Barta's bound for the Heisenberg model on an 8-site fragment of the body-centred cubic lattice

For 8 spins 1/2, H = Σ Sᵢ·Sⱼ over 11 bonds: 1–3, 1–4, 2–3, 2–4, 3–5, 3–6, 3–7, 4–7, 5–8, 6–8, 7–8. Bound the lowest energy E with total Sᶻ = 1, and the step from E to the lowest energy with Sᶻ = 2.

Bounds are rounded outwards (lower ones down, upper ones up) unless marked “about”. Errors and the step's range come from the printed bounds.

Rotating the sublattice {3,4,8} by π about z (Marshall) makes every exchange element −1/2, so E ≥ min Hψ/ψ for any ψ > 0 on the 56 configurations with 3 spins down. By Lieb–Mattis the ground state has spin (5 − 3)/2 = 1, so E is its energy. If a counts antiparallel bonds, ψ = 1 has Hψ/ψ = 2.75 − a. As a is at most 11 and averages 11×2×3×5/(8×7) = 165/28, −8.25 ≤ E ≤ −3.142.

Take ψ = tᵃ with t = 1.29. Exchanging an antiparallel bond's spins adds −½t^(the change in a) to the diagonal energy. The worst configuration at each a:
a | configurations | down spins of the worst | Hψ/ψ
11 | 1 | {3,4,8} | −2.75 − ½(4t⁻³ + 2t⁻⁴ + 4t⁻⁵ + t⁻⁶) ≥ −4.712
8 | 4 | {3,4,5} | −1.25 − ½(t³ + t⁻¹ + 2t⁻² + 4t⁻³) ≥ −4.244
7 | 10 | {3,4,7} | −0.75 − ½(t⁴ + 4t⁻¹ + 2t⁻³) ≥ −4.151
6 | 20 | {1,4,8} | −0.25 − ½(t⁵ + t + 1 + 2t⁻¹ + t⁻²) ≥ −4.257
5 | 15 | {4,7,8} | 0.25 − ½(t⁶ + 4t) ≥ −4.635
4 | 4 | {1,4,7} | 0.75 − ½(2t³ + 2t²) ≥ −3.061
3 | 2 | {1,2,4} | 1.25 − ½(t⁴ + 2t³) ≥ −2.282
So E ≥ −4.712. Raising t worsens the row a = 5, and lowering it a = 11. Numerically, those values of a hold 6.6% and 45% of the true state's weight.

For comparison, H is the sum of the stars of 3 and 5 bonds around {3,4,8}, with the minima −(3 + 2)/4 and −(5 + 2)/4, so E ≥ −2×1.25 − 1.75 = −4.25.

The eigenvector certifies −4.14126 ≤ E ≤ −4.14125. Barta's and Rayleigh's bounds, each optimized, with parameters counted after symmetry and errors relative to that upper end:
  tᵃ (1 parameter): −4.687 (13%) and −3.963 (4.3%)
  a factor per bond and site (7 parameters): −4.217 (1.8%) and −4.105 (0.88%)
  + pairs at distance 2 (9 parameters): −4.194 (1.3%) and −4.129 (0.30%)
  + all pairs (9 parameters): −4.194 (1.3%) and −4.129 (0.30%)
Rayleigh's best t is about 1.448, and at its unrounded value Barta's bound is about −7.3.

With 2 spins down, such functions give [−2.64499, −2.64497]. So by them alone the step lies between −2.64499 + 4.129 = 1.48401 and −2.64497 + 4.194 = 1.54903. That sector's eigenvector certifies [−2.64498, −2.64497], and the two eigenvectors narrow the difference to [1.49627, 1.49629].